A Delsarte–Yudin test of the axes through a cyclic code of length 8 and dimension 6 over GF(2) as a ground state of 1/r² on ℝP⁷

N = 32 undirected axes in ℝ⁸ act as classical particles. Two at an angle θ have the distance r = sin θ. The energy E sums 1/r² over all 496 pairs, and E₀ is its minimum. The candidate is the axes through the sequences of length 8 over GF(2) that obey the linear recurrence with characteristic polynomial z⁶ + z⁴ + z² + 1, with each symbol replaced by ±1 and the whole vector normalized.

Bounds are rounded outwards (lower ones down, upper ones up). Unlike other decimals, differences from a bound (also as percentages) use its printed value.

Words that differ in w places have the inner product 1 − (1/4)w. The code is linear, and listing it gives each word's partners as 12 at w = 2, 38 at w = 4, 12 at w = 6, 1 at w = 8. Opposite points share an axis, so the counts at ± each inner product are added and halved.

With t = cos²θ, a pair has f(t) = 1/(1 − t). The zonal polynomials of ℝP⁷ are P₁ = (8t − 1)/7, P₂ = (40t² − 20t + 1)/21, P₃ = (896t³ − 840t² + 180t − 5)/231, … Decimals are calculated from unrounded values, and then rounded.
t | partners n | f | P₁ | P₂ | P₃
0 | 19 | 1 | −1/7 | 1/21 | −5/231
1/4 | 12 | 4/3 | 1/7 | −1/14 | 1/154
So E/N = ½ Σ n f = 35/2. The candidate's structure factors S_k = 1 + Σ n P_k are S₁ = 0, S₂ = 22/21, S₃ = 2/3, so it's a 1-design. Any configuration's S_k are sums of squares, and for h = Σ c_k P_k,
2E/N = 32c₀ − h(1) + Σ n (f − h) + Σ_(k≥1) c_k S_k.
A bound needs h ≤ f and c₁, c₂, … ≥ 0.

Interpolating f at its own 0, 1/4, 1/4 gives Newton coefficients 1, 4/3, 16/9, and h = 53/45 + (14/9) P₁ + (14/15) P₂. It proves E₀/N ≥ 17.011, and misses the candidate by (c₂S₂)/2 ≈ 0.489.

With S₁ = 0 the 31 partners have the mean t = 3/31, so Jensen's inequality suggests a tangent there. At t = 3/31, f = 31/28 and f′ = 961/784, so the tangent is h = 1023/896 + (961/896) P₁. The slack f − h = (961/784)(t − 3/31)²/(1 − t) is nonnegative on [0, 1). Hence E₀/N ≥ (32c₀ − h(1))/2 = (32 × 1023/896 − 31/14)/2, and
17.160 ≤ E₀/N ≤ 17.500.

These bounds differ by 0.340, which is 31% of the 1.10 saved over random positions. Of the slack, 32.1% comes from t = 0 and 67.9% from t = 1/4. The candidate is not a ground state: numerical descent reaches a verified E/N ≤ 17.183, which is below the candidate's E/N by 0.317, or 93% of the gap. So 17.160 ≤ E₀/N ≤ 17.183.